The N–H midpoint density in H₂NC⁺ from density matrices under an energy cap

H₂NC⁺ is planar (yz), with N–C in that order along the twofold axis z. It has N–H = 1.05 Å, N–C = 1.24 Å and ∠HNC = 121°. Ĥ is the Coulomb Hamiltonian of 8 electrons (6 more are frozen) in 8 orbitals: 4a₁² 1b₂² 1b₁² 5a₁² of Hartree–Fock (RHF) in cc-pVDZ, and the lowest 4 of the 5 virtual combinations closest to the STO-3G space. Its rounded integrals define a finite-basis problem, not the continuum one. Energies are in mEh, with totals counted from E(RHF) = −93.105 Eh. The Fock levels are 4a₁ −1164 (58% on N), 1b₂ −1046 (62% on N), 1b₁ −846 (72% on N), 5a₁ −816 (92% on C), 2b₂ −180 (87% on C), 2b₁ −83 (73% on C), 6a₁ 168 (64% on H) and 3b₂ 299 (55% on H). Percentages are uncertified weights of orbitals on sets of like atoms and, below, of vectors in excitations i → a of the RHF determinant (only the largest are listed).

ψ is the lowest of 480 ¹A₁ states (in C₂v), and A is the N–H midpoint density, the density of all electrons halfway between those nuclei, averaged over the 2 such bonds (in a₀⁻³). Operators are projected on these states. Enclose ⟨A⟩ in ψ by semidefinite programs over the 337 elements of the one- and two-electron density matrices, given the electron number N, the spin S and an upper bound U on the energy. Bounds are rounded outwards. Widths are taken from the printed bounds; other table entries, intermediate steps and diagnostics use unrounded values.

The one-electron matrix of A has the rounded eigenvalues 0 (×6), 0.0884, 0.1397, and the frozen electrons add 0.0743. Filling the unrounded ones from either end with 4 pairs gives A₋ = 0.074 ≤ A ≤ A₊ = 0.531. Shell by shell, RHF gives 0.07435 (frozen electrons) + 2×0.06586 (4a₁) + 2×0.09651 (1b₂) + 2×0.00167 (5a₁) ≈ 0.4024. Every state has ⟨O†O⟩ ≥ 0 for O ~ aa (D), a†a† (Q) and a†a (G), and ⟨O†O + OO†⟩ ≥ 0 for aaa (T1) and a†aa (T2). For O ~ a†a that keep its spin and spatial symmetry, the eigenstate ψ also obeys 7 Brillouin equations ⟨[Ĥ, O]⟩ = 0 (B) and, being the lowest, stability, ⟨[O†, [Ĥ, O]]⟩ ≥ 0 (St). So ⟨A⟩ lies between the extremes of A over all density matrices that pass these tests and have ⟨Ĥ⟩ ≤ U; no gap is needed. With U = −76.70, from full CI, verified dual solutions give these intervals, whose widths are in units of 0.00383, the distance from RHF's 0.40243 to the uncertified true 0.39860:
conditions | largest block | seconds | energy ≥ | ⟨A⟩ | width
D and occupations ≤ 2 | 15 | 0.21 | −2390 | [0.074, 0.531] | 120
DQ | 15 | 0.25 | −740 | [0.208, 0.480] | 71
DQG | 22 | 0.54 | −98 | [0.365, 0.425] | 16
DQG + B | 22 | 0.68 | −98 | [0.384, 0.405] | 5.5
DQG + T1 + T2 | 144 | 10 | −77.14 | [0.3941, 0.4028] | 2.3
DQG + T1 + T2 + B | 144 | 9.9 | −77.14 | [0.3971, 0.3999] | 0.73

B removes 65% of the DQG width. It cannot raise the energy bound, since the relaxed set is closed under orbital rotations. T1 and T2 take the distance from that bound to U from 21.3 to 0.44, for which a square-root law predicts a width of 0.06×√(0.44/21.3) ≈ 0.0086; it is 0.0087. Keeping occupations between 0 and 2, DQG + B gives [0.380, 0.407] without D, [0.380, 0.407] without Q and [0.239, 0.437] without G.

On states of this N and S, with the squares O†O sorted by O's spin, the DQG certificates read, with rounded multipliers, A − 0.365 ⪰ 0.000765(U − Ĥ) + squares, whose mean in ψ includes 60% from singlet G, 21% from triplet G and 9.3% from singlet D; and 0.425 − A ⪰ 0.000660(U − Ĥ) + squares, whose mean in ψ includes 62% from singlet G, 16% from triplet G and 9.3% from singlet D. DQG's extreme one-electron density matrices (uncertified) differ most in:
element | of A | at the minimum | in ψ | at the maximum
1b₂–3b₂ | 0.0621 | −0.151 | −0.007 | 0.131
1b₂–2b₂ | 0.0176 | −0.151 | −0.011 | 0.062
4a₁–6a₁ | 0.037 | −0.085 | −0.005 | 0.079
1b₁–2b₁ | 0 | −0.047 | 0.044 | 0.093
The minimum has |⟨[Ĥ, O]⟩| = 320 for the rotation of 1b₂ into 3b₂, and a violated doublet T2 condition, led by a†(5a₁) a(5a₁) a(2b₂). The maximum has |⟨[Ĥ, O]⟩| = 340 for the rotation of 1b₂ into 3b₂, and a violated doublet T2 condition, led by a†(1b₁) a(1b₁) a(2b₁).

Looser caps give these intervals, beside the extremes over genuine states under the same cap:
cap U | all ¹A₁ states (uncertified) | DQG | DQG + B | DQG + B + St
none | – | [0.074, 0.531] | [0.083, 0.522] | [0.161, 0.494]
0 (RHF) | [0.338, 0.451] | [0.327, 0.455] | [0.363, 0.414] | [0.363, 0.414]
−72.3 (CISD) | [0.385, 0.412] | [0.362, 0.428] | [0.383, 0.406] | [0.383, 0.406]
−76.70 (full CI) | [0.3979, 0.3993] | [0.365, 0.425] | [0.384, 0.405] | [0.384, 0.405]

Under the RHF and CISD caps, DQG + B gives a narrower interval than perfect knowledge of which density matrices belong to states would. With no cap, B and St leave 73% of DQG's interval, and B alone 96%. The RHF value, 0.40243, is first excluded by DQG + T1 + T2 + B, and that proves that correlation in this space lowers ⟨A⟩ by 0.0025 to 0.0054 a₀⁻³.